Entropy of multiple bonds with restricted valence on the square lattice

Each edge of the infinite square lattice has a bond order from 0 to 2, and the four orders at a vertex must sum to 3 or 4. All such assignments have weight 1. Bound κ = lim Z^(1/N), where Z sums these weights on a rectangle of N vertices, with the outgoing edges free. The entropy per vertex is ln κ.

Bounds are rounded outwards (lower ones down, upper ones up), and the gaps between them come from the printed numbers.

Let λₙ and μₙ be the growth factors of Z per row on an open strip and on a cylinder, with rows of n vertices. Building Z column by column instead uses a matrix S that is symmetric, because the weights are mirror symmetric. Rayleigh's principle for S, with half of a strip as trial vector, gives κ^(n−m) ≥ λₙ/λₘ for even m < n, and tr Sⁿ gives κⁿ ≤ μₙ for even n (Calkin–Wilf).

Each growth factor is the top eigenvalue of a transfer matrix T, in which a row stands for the n edges that lead to the next. Rows equivalent under spatial symmetry form one class. Entry (i, j) sums the weights of all rows of class j that can follow one of class i. Rows that are forbidden, or that nothing can follow, are left out.

With no vertices a row is one free edge, so λ₀ = 3.
Strip of 1, on 0, 1, 2: T = [3 5 5; 5 5 3; 5 3 1] has the characteristic factor x³ − 9x² − 36x + 12, so λ₁ ≈ 11.933.
Strip of 2, on 00, 01, 02, 11, 12, 22: T = [5 12 8 9 16 9; 6 13 9 8 13 6; 4 9 9 4 7 2; 9 16 8 9 12 5; 8 13 7 6 7 2; 9 12 4 5 4 1] maps (51, 48, 30, 53, 39, 33) to (2469, 2329, 1457, 2577, 1899, 1609), so 2469/51 ≤ λ₂ ≤ 1609/33. Numerically, λ₂ ≈ 48.575.
Cylinder of 2, joined both ways round, on 00, 01, 02, 11, 12, 22: T = [3 4 0 5 6 5; 2 5 3 3 5 2; 0 3 5 0 2 0; 5 6 0 5 4 3; 3 5 2 2 3 1; 5 4 0 3 2 1] maps (50, 38, 13, 52, 32, 35) to (929, 715, 243, 971, 601, 657), so 929/50 ≤ μ₂ ≤ 715/38. Numerically, μ₂ ≈ 18.719.
Strip of 3, on 000, 001, 002, 010, 011, 012, 020, 021, 022, 101, 102, 111, 112, 121, 122, 202, 212, 222: T = [8 20 14 5 20 22 1 10 16 12 16 16 30 12 30 5 12 16; 10 19 10 10 27 22 5 20 22 8 7 15 20 15 27 1 5 10; 7 10 5 11 22 14 8 22 19 2 1 8 7 11 14 0 1 3; 5 20 22 1 10 16 0 2 4 16 30 12 30 5 16 12 16 12; 10 27 22 5 20 22 1 7 10 15 20 15 27 8 19 5 10 10; 11 22 14 8 22 19 2 10 13 8 7 11 14 7 13 1 3 4; 1 10 16 0 2 4 0 0 0 12 30 5 16 1 4 16 12 4; 5 20 22 1 7 10 0 1 2 15 27 8 19 2 6 10 10 4; 8 22 19 2 10 13 0 2 4 11 14 7 13 2 5 3 4 2; 12 16 4 16 30 16 12 30 22 5 2 12 10 16 20 0 1 5; 8 7 1 15 20 7 15 27 14 1 0 5 2 10 8 0 0 1; 16 30 16 12 30 22 5 16 14 12 10 16 20 12 20 1 5 8; 15 20 7 15 27 14 8 19 13 5 2 10 8 10 12 0 1 3; 12 30 22 5 16 14 1 4 4 16 20 12 20 4 8 5 8 4; 15 27 14 8 19 13 2 6 5 10 8 10 12 4 6 1 3 2; 5 2 0 12 10 2 16 20 6 0 0 1 0 5 2 0 0 0; 12 10 2 16 20 6 12 20 8 1 0 5 2 8 6 0 0 1; 16 20 6 12 20 8 4 8 4 5 2 8 6 4 4 0 1 1] maps (45, 44, 29, 37, 44, 34, 20, 28, 25, 40, 24, 48, 35, 37, 31, 13, 23, 25) to (8956, 8770, 5674, 7411, 8730, 6774, 3918, 5523, 4968, 7980, 4769, 9494, 6842, 7236, 6134, 2590, 4571, 4936), so 6842/35 ≤ λ₃ ≤ 7411/37. Numerically, λ₃ ≈ 198.11.
Cylinder of 3, on 000, 001, 002, 011, 012, 022, 111, 112, 122, 222: T = [4 9 3 12 18 9 4 12 12 4; 3 9 6 10 16 6 4 11 10 4; 1 6 6 6 10 4 3 7 6 2; 4 10 6 11 16 6 4 10 9 3; 3 8 5 8 11 5 3 6 5 1; 3 6 4 6 10 4 1 3 2 0; 4 12 9 12 18 3 4 12 9 4; 4 11 7 10 12 3 4 8 6 2; 4 10 6 9 10 2 3 6 4 1; 4 12 6 9 6 0 4 6 3 1] maps (31, 28, 18, 29, 20, 14, 32, 25, 21, 20) to (2024, 1840, 1174, 1862, 1300, 912, 2069, 1624, 1351, 1310), so 1862/29 ≤ μ₃ ≤ 1840/28. Numerically, μ₃ ≈ 64.945.

Each eigenvalue lies between a Rayleigh quotient and the largest ratio (Tv)ᵢ/vᵢ of a positive vector (Collatz–Wielandt), and what follows uses those enclosures unrounded, or the exact values. The table skips some odd n, takes the best m, and gives the least gap so far in ln κ over the entropy, Δ ≈ 1.41 per vertex.
n | m | κ ≥ | κ ≤ | gap/Δ | time
1 | 0 | 3.9775 | – | – | <0.01 s
2 | 0 | 4.0238 | 4.3266 | 5.1% | <0.01 s
3 | 2 | 4.0783 | – | 4.2% | <0.01 s
4 | 2 | 4.0803 | 4.1077 | 0.47% | <0.01 s
5 | 4 | 4.0830 | – | 0.43% | <0.01 s
6 | 4 | 4.0832 | 4.0878 | 0.080% | <0.01 s
8 | 6 | 4.08346 | 4.08443 | 0.017% | 0.09 s
10 | 8 | 4.08348 | 4.08373 | 0.0043% | 1 s
12 | 10 | 4.083487 | 4.083551 | 0.0011% | 16 s

Parity matters here: μ₃^(1/3) = 4.020 is below κ. The trial vector may also weight the states 0, 1, 2 along each side of the strip: (6, 7, 5) lifts √(λ₂/λ₀) from 4.0238 to 4.0552, and (3, 6, 2) lifts √(λ₄/λ₂) from 4.08031 to 4.08324.

Altogether 1.406951 ≤ ln κ ≤ 1.406967. With activities exp(∓0.01/2) for state 2, μ₁₂ gives κ ≤ 4.074200 and κ ≤ 4.092939. By convexity, with κ ≥ 4.083487, its share ρ of the edges obeys 0.2276 ≤ ρ ≤ 0.2313.